An acceptor in a spherical valence band without spin–orbit coupling in an exchange field

The Luttinger parameters are γ₁ = 1 and γ₂ = γ₃ = −0.1. With spin-1 matrices J, in effective atomic units, H = 0.3p² + 0.3(p·J)² − 0.2J_z − 1/r. Enclose E, the lowest level with F_z = L_z + J_z = 1 and even parity, in the 3D continuum.

Bounds are rounded outwards (lower ones down, upper ones up). Gaps and percentages come from the printed numbers.

The bands' inverse masses are 1.2 and 0.6. At p = 0 the states J_z = 1, 0, −1 have energies −0.2, 0 and 0.2, so the lowest edge is E₀ = −0.2. The kinetic energy is ½p·Gp for a 9×9 matrix G, whose symmetric choice has eigenvalues 0, 0.9 (×5) and 1.5 (×3). The momenta commute, so 0.3iε_abc J_c can be added to G_ab for free, which makes them 0.6 (×6) and 1.8 (×3).

The kinetic energy is at least 0.3p², and the sector's lowest Coulomb level has n = 1, so E ≥ −1/(2·0.6·1²) − 0.2 ≥ −1.0334. From above, the trial function e^(−λr) with nℓ, m, spin = 1s, 0, 1 has ⟨H⟩ = 0.5λ² − λ − 0.2, and λ = 1 gives E ≤ −0.7.

To prove E ≥ ε, show that H − ε has no negative eigenvalue. For a share t of the kinetic energy, write H − ε = [t(p² + λ²)/2 − 1/r] + W. The bracket is diagonal in the Sturmians, which are Coulomb functions with the common exponent λ and ⟨1/r⟩ = 1. Its entries are tλn − 1, with n = radial nodes + ℓ + 1, so only the first few are negative. W is a sum of squares ‖Xψ‖². Projecting each Xψ on a few Sturmians can only lower it, and leaves a finite matrix (Bazley–Fox).

Take t = 0.59, λ = 1.4 and ε = −0.7783, so that W = ½p·(G − 0.59)p + diag(0.0001, 0.2001, 0.4001). Drop the last term, which is positive. Let c₁ to c₁₀ be ψ's coefficients on (nℓ, m, spin) = (1s, 0, 1), (2s, 0, 1), (3s, 0, 1), (3d, 2, −1), (3d, 1, 0), (3d, 0, 1), (4s, 0, 1), (4d, 2, −1), (4d, 1, 0), (4d, 0, 1). The bracket is nonnegative on all others, and on these it gives
  −0.174c₁² + 0.652c₂² + 1.478c₃² + 1.478c₄² + 1.478c₅² + 1.478c₆² + 2.304c₇² + 2.304c₈² + 2.304c₉² + 2.304c₁₀².
Projected on n ≤ 3, the term in p·(G − t)p adds
  0.2583(c₁ + (√2/3)c₂ − (√3/3)c₃ − (40/41)c₄ + (20√2/41)c₅ − (20√6/123)c₆ − (1/3)c₇ − (20√6/123)c₈ + (20√3/123)c₉ − (20/123)c₁₀)²
  + 0.2870(c₂ − (√2/2)c₇ − (20√3/41)c₈ + (10√6/41)c₉ − (10√2/41)c₁₀)²
  + 0.2665(c₄ + 0.6522c₅ − 1.148c₆ + (√6/6)c₈ + 0.2663c₉ − 0.4689c₁₀)²
  + 0.02409(c₅ − (20√3/41)c₆ + (√6/6)c₉ − (10√2/41)c₁₀)²
  + 0.01864(c₆ + (√6/6)c₁₀)²
  + 0.2221(c₈ + 0.6522c₉ − 1.148c₁₀)²
  + 0.02007(c₉ − (20√3/41)c₁₀)²
  + 0.01554(c₁₀)².
The sum has the diagonal 0.0843, 0.996, 1.56, 1.99, 1.74, 1.91, 2.48, 2.82, 2.56, 2.73. Eliminating c₁₀ down to c₁ gives the pivots 2.73, 2.53, 2.80, 2.45, 1.89, 1.69, 1.95, 1.54, 0.918, 0.0091. With no negative pivots, E ≥ −0.7783.

Now every square is projected on n ≤ N + 1 and ℓ ≤ max ℓ + 1. The upper bound is Rayleigh–Ritz's on n ≤ N, with its own λ, and both are checked in interval arithmetic.
N | max ℓ | functions | λ | t | lower | upper | gap/binding | seconds, given λ
1 | 0 | 1 | 1.4 | 0.59 | −0.786 | −0.700 | 0.16 | 0.1
2 | 1 | 2 | 1.4 | 0.57 | −0.760 | −0.700 | 0.11 | 0.1
3 | 2 | 6 | 1.3 | 0.59 | −0.749 | −0.7352 | 0.026 | 0.1
5 | 4 | 17 | 1.3 | 0.59 | −0.7424 | −0.73835 | 0.0075 | 0.2
7 | 5 | 31 | 1.3 | 0.59 | −0.7405 | −0.73875 | 0.0032 | 0.2
10 | 6 | 64 | 1.3 | 0.59 | −0.73955 | −0.738866 | 0.0013 | 0.2
14 | 7 | 104 | 1.3 | 0.59 | −0.73917 | −0.738889 | 5.2e-4 | 0.2
20 | 8 | 200 | 1.3 | 0.59 | −0.73900 | −0.738894 | 2.0e-4 | 0.4
28 | 10 | 358 | 1.3 | 0.59 | −0.738937 | −0.738895 | 7.8e-5 | 0.7
40 | 13 | 634 | 1.3 | 0.59 | −0.738911 | −0.738895 | 3.0e-5 | 2
The binding energy obeys 0.538895 ≤ E₀ − E ≤ 0.538911, and relative gaps use its lower end. The earlier lower bounds fall short of the best upper one by 55% (heaviest mass) and 7.3% (the worked projection).

Keeping only the lowest angular momenta, at N = 20 and the same λ, with t searched afresh:
max ℓ | its weight in ψ at N = 40 (uncertified) | lower | upper
0 | 0.9712 | −0.754 | −0.699
2 | 0.0287 | −0.73900 | −0.738894
4 | 1.5e-7 | −0.73900 | −0.738894
6 | <1e-12 | −0.73900 | −0.738894

The best Ritz function's moments (uncertified), with the first trial's in brackets, are ⟨1/r⟩ ≈ 1.09 (1.00), ⟨r⟩ ≈ 1.39 (1.50), ⟨p²⟩ ≈ 1.29 (1.00), ⟨J_z⟩ ≈ 0.961 (1.00) and ⟨J_z²⟩ ≈ 0.991 (1.00).

Other levels, bounded the same way:
sector | level | lower | upper | level − E ≥ | ≤
F_z = 0, even | 1 | −0.55096 | −0.55088 | 0.18793 | 0.18804
F_z = 1, odd | 1 | −0.32123 | −0.32122 | 0.41766 | 0.41770
F_z = 0, odd | 1 | −0.34158 | −0.34157 | 0.39731 | 0.39735

The sector's lowest level of H + gJ_z is concave in g, and its slope is the mean ⟨J_z⟩. So the chords between lower bounds at ±g and E ≤ −0.738895 enclose that mean.
g | lower at g | lower at −g | mean ≥ | ≤
0.06 | −0.681461 | −0.796739 | 0.9572 | 0.9641
0.006 | −0.733147 | −0.744678 | 0.9580 | 0.9639
0.0006 | −0.738334 | −0.739487 | 0.935 | 0.987